Making a bootstrap see the offset charge of a loop of four Josephson junctions

Superconducting islands 1, 2 and 3 and the ground, 0, are joined by the junctions 1–2, 1–3 (flux phase π), 2–0 and 3–0 (two pairs at a time). A junction of the default area, 1, has capacitance C and Josephson energy 1, in units of e²/2C. H = 4(n − g)ᵀc⁻¹(n − g) + V, where c is the capacitance matrix in units of C, nⱼ = −i ∂/∂φⱼ counts Cooper pairs, with no cut-off, the offset charges are g = (0.5, 0, 0.75), and
  V = −cos φ₂ + cos(φ₁ − φ₃) − cos(φ₁ − φ₂) − cos 2φ₃.
Bound the ground energy E₀.

Bounds, including those on the charging energy, ε and the shift, are rounded outwards (lower ones down, upper ones up). Gaps and percentages come from the printed numbers.

Here c = [2, −1, −1; −1, 2, 0; −1, 0, 2], so the charging energy at g = 0 is 4n₁² + 4n₁n₂ + 4n₁n₃ + 3n₂² + 2n₂n₃ + 3n₃². With the offsets it is 4n₁² + 4n₁n₂ + 4n₁n₃ + 3n₂² + 2n₂n₃ + 3n₃² − 7n₁ − 3.5n₂ − 6.5n₃ + 4.1875. With uⱼ = exp(iφⱼ), n − g has the same commutators as n, so squares alone can't prove more than the ground energy at g = 0. But charges are integers, which makes each of these products P nonnegative:
  n₁(n₁ − 1), n₂(n₂ − 1), n₃(n₃ − 1), (n₁ + n₂)(n₁ + n₂ − 1), (n₁ + n₃ − 1)(n₁ + n₃ − 2), (n₂ + n₃)(n₂ + n₃ − 1), (n₁ − n₃)(n₁ − n₃ + 1), (n₁ − n₂)(n₁ − n₂ − 1), (n₂ − n₃)(n₂ − n₃ + 1), (n₁ + n₂ + n₃ − 1)(n₁ + n₂ + n₃ − 2)

Subtracting
  0.7n₁(n₁ − 1) + 0.1n₃(n₃ − 1) + 0.7(n₁ + n₂)(n₁ + n₂ − 1) + 0.2(n₁ + n₃ − 1)(n₁ + n₃ − 2) + 0.2(n₁ + n₂ + n₃ − 1)(n₁ + n₂ + n₃ − 2)
leaves the charging energy 2.2n₁² + 2.2n₁n₂ + 3.2n₁n₃ + 2.1n₂² + 1.6n₂n₃ + 2.5n₃² − 4.4n₁ − 2.2n₂ − 5.2n₃ + 3.3875, which is at least 0.4392 for all real n. Its offset can only raise the energy, so E₀ ≥ 0.4392 + min ε, where ε is the local energy of any exp F under 2.2n₁² + 2.2n₁n₂ + 3.2n₁n₃ + 2.1n₂² + 1.6n₂n₃ + 2.5n₃² + V. Take
  F = 0.3 cos φ₂ − 0.4 cos(φ₁ − φ₃) + 0.3 cos(φ₁ − φ₂) + 0.1 cos 2φ₃
  ∂₁F = 0.4 sin(φ₁ − φ₃) − 0.3 sin(φ₁ − φ₂)
  ∂₂F = −0.3 sin φ₂ + 0.3 sin(φ₁ − φ₂)
  ∂₃F = −0.4 sin(φ₁ − φ₃) − 0.2 sin 2φ₃
  ε = −0.359 − 0.09 cos φ₁ − 0.37 cos φ₂ + 0.072 cos(φ₁ + φ₃) + 0.4 cos(φ₁ − φ₃) − 0.37 cos(φ₁ − φ₂) + 0.0945 cos 2φ₂ + 0.036 cos(φ₂ − φ₃) − 0.036 cos(φ₁ + φ₂ − φ₃) + 0.036 cos(φ₁ − φ₂ − φ₃) + 0.09 cos(φ₁ − 2φ₂) + 0.048 cos(φ₂ + 2φ₃) − 0.048 cos(φ₂ − 2φ₃) + 0.12 cos(2φ₁ − 2φ₃) − 0.036 cos(2φ₁ − φ₂ − φ₃) + 0.0945 cos(2φ₁ − 2φ₂) − 0.072 cos(φ₁ − 3φ₃) + 0.048 cos(φ₁ − φ₂ + 2φ₃) − 0.048 cos(φ₁ − φ₂ − 2φ₃) + 0.05 cos 4φ₃
A sum of squares proves ε ≥ −1.41, so E₀ ≥ −0.9708. On the charge states (0, −1, 1), (0, 0, 1), (0, 1, 1), (1, −1, 1), (1, 0, 0), (1, 0, 1),
  H = [5.1875, −0.5, 0, 0, 0, 0; −0.5, 0.6875, −0.5, −0.5, 0.5, 0; 0, −0.5, 2.1875, 0, 0, −0.5; 0, −0.5, 0, 2.1875, 0, −0.5; 0, 0.5, 0, 0, 1.1875, 0; 0, 0, −0.5, −0.5, 0, 1.6875],
and the vector (0.1, 1, 0.29, 0.29, −0.47, 0.18) gives E₀ ≤ 0.12.

Level L imposes ⟨O†O⟩ ≥ 0 on products of up to L of V's exponentials, or up to L − 1 and one charge, and ⟨O†PO⟩ ≥ 0 on products of up to L − 1. The duals are checked exactly. The gap is the distance to the best upper bound, relative to the shift E₀(g) − E₀(0) ≈ 0.418.

L | free moments | lower bound without P | with P | gap | seconds
1 | 41 | −1.04 | −0.89 | 1.9 | 0.06
2 | 468 | −0.5475 | −0.1676 | 0.14 | 15

A trial state with all |nⱼ| ≤ 9 gives E₀ ≤ −0.108. At g = 0, the last bound without P and a similar trial state put E₀(0) in [−0.5475, −0.5265], so the shift lies in [0.3589, 0.4395]. At level 2 the heaviest term with P is about 0.69 O†PO, with P = n₁(n₁ − 1) and O ≈ 1 + 0.1u₂ + 0.1u₁u₃⁻¹ − 0.1u₁u₂⁻¹ − 0.1u₁⁻¹u₂ + 0.1u₁⁻¹u₃, rounded to tenths and without any smaller terms.

kept at level 2 (selected cases) | lower bound | part of the full gain
no P | −0.5475 | 0%
only ⟨P⟩ ≥ 0 | −0.3860 | 42.5%
only single islands' P | −0.3248 | 58.6%
only P = n₁(n₁ − 1) | −0.3666 | 47.6%
only P = n₂(n₂ − 1) | −0.5475 | 0%
only P = n₃(n₃ − 1) | −0.4546 | 24.5%
only P = (n₁ + n₂)(n₁ + n₂ − 1) | −0.3666 | 47.6%
only P = (n₁ + n₃ − 1)(n₁ + n₃ − 2) | −0.4546 | 24.5%
only P = (n₂ + n₃)(n₂ + n₃ − 1) | −0.5178 | 7.8%
only P = (n₁ + n₂ + n₃ − 1)(n₁ + n₂ + n₃ − 2) | −0.4546 | 24.5%
everything | −0.1676 | 100%

The last optimum without P has ⟨n⟩ = g, and its least ⟨P⟩ is ⟨n₁(n₁ − 1)⟩ = −0.14, which no integer charge allows.

As the first offset varies, with the products P shifted to follow it:

g₁ | E₀, from level 2 and a trial state
0 | [−0.396, −0.359]
0.2 | [−0.447, −0.415]
0.4 | [−0.291, −0.247]
0.6 | [−0.070, 0.025]
0.8 | [−0.167, −0.082]